The best order of 6 unequal ions in a quartic well

6 classical particles move on the x axis: 2 of kind A (charge q = 1, trap energy 0.25x⁴), 1 of kind B (charge q = 4, trap energy x⁴), 2 of kind C (charge q = 6, trap energy 1.5x⁴) and 1 of kind D (charge q = 9, trap energy 2.25x⁴). A pair at distance r adds qq′/r. Find the order in the ground state, and enclose its energy E₀.

Bounds, including the cost of other orders, are rounded outwards (lower ones down, upper ones up), and the closest rival's energy down and its slack up. Percentages come from the printed bounds.

In a fixed order each pair energy is convex in x′ − x, so it lies above its tangent at trial positions, a constant force qq′/r². The particles then decouple. With G the net force on one from the others, minimizing qx⁴/4 − Gx gives E ≥ E_trial − Σ [qx⁴/4 − Gx + ¾(G⁴/q)^(1/3)] for that whole order. Take ACCBDA at −2.44, −1.719, −0.644, 0.386, 1.534, 2.404. For each later particle, a row gives the distance, the pair energy and the force on that particle.
A₁ | 0.721, 8.32178, 11.542 | 1.796, 3.34076, 1.86 | 2.826, 1.41543, 0.501 | 3.974, 2.26472, 0.57 | 4.844, 0.20644, 0.043
C₂ | 1.075, 33.48837, 31.152 | 2.105, 11.40143, 5.416 | 3.253, 16.60006, 5.103 | 4.123, 1.45525, 0.353
C₃ | 1.03, 23.30097, 22.622 | 2.178, 24.79339, 11.384 | 3.048, 1.9685, 0.646
B₄ | 1.148, 31.35889, 27.316 | 2.018, 1.98216, 0.982
D₅ | 0.87, 10.34483, 11.891
particle | G | qx³ | slack
A₁ | −14.516 | −14.527 | 3.3×10⁻⁶
C₂ | −30.482 | −30.477 | 1.9×10⁻⁷
C₃ | −1.64 | −1.603 | 9.4×10⁻⁵
B₄ | 0.241 | 0.23 | 3.3×10⁻⁵
D₅ | 32.482 | 32.488 | 2.5×10⁻⁷
A₆ | 13.915 | 13.893 | 1.4×10⁻⁵
The rows' pair energies sum to 15.54913 + 62.94511 + 50.06286 + 33.34105 + 10.34483, and the trap adds 43.04810. The minimum for ACCBDA is therefore in [215.2909, 215.2911].

trial for ACCBDA | lower | upper | gap/E₀
equal spacing 1 from −2.6, matched to the equilibrium | 200 | 219 | 8.8%
equilibrium rounded to 0.1 | 213.5 | 215.6 | 0.98%
equilibrium rounded to 0.01 | 215.13 | 215.30 | 0.079%
equilibrium rounded to 0.001 | 215.29092 | 215.29107 | 7.0×10⁻⁵%

The closest rival, ADABCC, taken at −2.409, −1.543, −0.726, −0.124, 0.876, 1.934, has the unbalanced forces −0.014, 0.006, −0.004, 0.023, −0.072, 0.057, so it can't go below its energy less its slack, 215.630 − 0.005 = 215.625. Certifying all 90 orders (up to reflection) at their equilibria, in interval arithmetic, took 0.1 s. The table has the lowest 14 and the highest two.
rank | order | spacings | E, at least
1 | ACCBDA | 0.72, 1.07, 1.03, 1.15, 0.87 | 215.29105
2 | ADABCC | 0.87, 0.82, 0.60, 1.00, 1.06 | 215.630
3 | ADBACC | 0.87, 1.13, 0.60, 0.70, 1.06 | 215.653
4 | ACBCDA | 0.72, 0.94, 1.02, 1.30, 0.87 | 215.765
5 | ACCABD | 0.72, 1.06, 0.70, 0.60, 1.11 | 215.982
6 | ACCBAD | 0.72, 1.06, 1.00, 0.59, 0.80 | 216.044
7 | ADACBC | 0.87, 0.84, 0.73, 0.99, 0.93 | 216.088
8 | ADACCB | 0.87, 0.84, 0.73, 1.13, 0.93 | 216.115
9 | ADBCAC | 0.87, 1.14, 1.02, 0.67, 0.66 | 216.126
10 | AADBCC | 0.37, 0.78, 1.17, 1.03, 1.07 | 216.233
11 | ACBCAD | 0.72, 0.93, 1.00, 0.71, 0.82 | 216.279
12 | ADCACB | 0.87, 1.29, 0.72, 0.70, 0.92 | 216.280
13 | ACACBD | 0.71, 0.66, 0.68, 1.01, 1.12 | 216.37
14 | ACBACD | 0.72, 0.92, 0.58, 0.70, 1.26 | 216.42
89 | BAADCC | 0.52, 0.32, 0.76, 1.36, 1.08 | 220.14
90 | BAACDC | 0.52, 0.31, 0.63, 1.35, 1.24 | 220.44
The first equilibrium's energy is at most 215.29106. So 215.29105 ≤ E₀ ≤ 215.29106, and the ground state is ACCBDA. Any inequivalent order costs at least 0.33 more, about 0.15% of E₀.